Magnetization steps of spins 1/2 on a ring of 11 with second-neighbour bonds

All 11 sites have spin s = 1/2. H = Σ J Sᵢ·Sⱼ over 22 bonds:
J = 2 on 1–2, 1–11, 2–3, 3–4, 4–5, 5–6, 6–7, 7–8, 8–9, 9–10, 10–11
J = 1 on 1–3, 1–10, 2–4, 2–11, 3–5, 4–6, 5–7, 6–8, 7–9, 8–10, 9–11
Bound the lowest energy E(S) of each total spin. With M the total Sᶻ, which M are provably the ground state's in H − hM?

Bounds on E(S) are rounded outwards (lower ones down, upper ones up), and the largest ε is rounded up. Gaps, steps and percentages come from the printed numbers.

The polarized state has E(11/2) = 11×0.5 + 11×0.25 = 8.25. A magnon Σ uᵢS⁻ᵢ lowers this by ε if εuᵢ = Σⱼ J sⱼ(uᵢ − uⱼ). Here Σⱼ J sⱼ is 3 on every site, which leads to ε(ε⁵ − (33/2)ε⁴ + (209/2)ε³ − (2497/8)ε² + (6809/16)ε − 6281/32)² = 0. The largest ε is just under 4.4521 (2-fold). Magnons are bosons whose hard cores and SᶻSᶻ repulsion (J > 0) only raise the energy, so E(11/2 − k) ≥ 8.25 − 4.4521k, and ε is the saturation field.

For S = 5/2, split H − 4.5M into solvable pieces and their symmetry images, whose minima add up to a lower bound. S(A) sums the spins on the sites A. M′ is a piece's own M:
  0.5 S(1,2,3)² − 1.5M′ is least at spin 1/2: 0.5×0.75 − 1.5×(1/2) = −0.375 [11 images]
Bonds in several pieces get their full J: 2×1 = 2 on 1–2 (and bonds equivalent by symmetry). The pieces' fields total 3×1.5 = 4.5 on every site. Subtract the squares' s(s+1) terms, 12.375. The sum is −11×0.375 − 12.375 = −16.5, so at M = S, E(S) ≥ −16.5 + 4.5S.

A moment bound minimizes ⟨H⟩ requiring only ⟨O†O⟩ ≥ 0 for spin polynomials O of a given degree (at degree 3, scalars and vectors on connected sites), and that S² acts as S(S+1) in the moments used. From degree 2 it also uses two facts about a sector's lowest state: ⟨[H, Sᵢ·Sⱼ×Sₖ]⟩ = 0, and ⟨[O, [H, O]]⟩ ≥ 0 for O = Σ c Sᵢ·Sⱼ. At S = 5/2 the sizes are 5 (<0.1 s), 65 (<0.1 s) and 318 (0.3 s) moments. Certified bounds on E(S), with the pieces retuned for each S:
S | multiplets | magnons ≥ | pieces ≥ | degree 1 ≥ | degree 2 ≥ | degree 3 ≥ | trial ≤
9/2 | 10 | 3.797 | 3.750 | −1.963 | 3.494 | 3.795 | 3.798
7/2 | 44 | −0.655 | −0.750 | −5.605 | −0.856 | −0.516 | −0.460
5/2 | 110 | −5.107 | −5.250 | −8.438 | −4.568 | −4.308 | −4.212
3/2 | 165 | −9.559 | −8.250 | −10.462 | −7.107 | −6.914 | −6.821
1/2 | 132 | −14.011 | −8.250 | −11.676 | −8.078 | −8.007 | −7.979

Relative to the spectrum's width, about 8.25 + 7.979 = 16.229, the worst gaps to the trial energies are 37% for magnons (at S = 1/2), 8.8% for pieces (at S = 3/2), 35% for degree 1 (at S = 9/2), 2.4% for degree 2 (at S = 7/2) and 0.59% for degree 3 (at S = 5/2).

M = S is lowest wherever its trial energy − hS is below the lower bound − hS′ of every other spin S′. That proves these steps below saturation:
  M = 1/2 between h = 0 and −6.914 + 7.979 = 1.065
  M = 3/2 between h = −6.821 + 8.007 = 1.186 and −4.308 + 6.821 = 2.513
  M = 5/2 between h = −4.212 + 6.914 = 2.702 and −0.516 + 4.212 = 3.696
  M = 7/2 between h = −0.46 + 4.308 = 3.848 and 3.797 + 0.46 = 4.257
  M = 9/2 between h = 3.798 + 0.516 = 4.314 and 8.25 − 3.798 = 4.452
The widest of these, at 3/11 of the full M, spans 30% of the saturation field.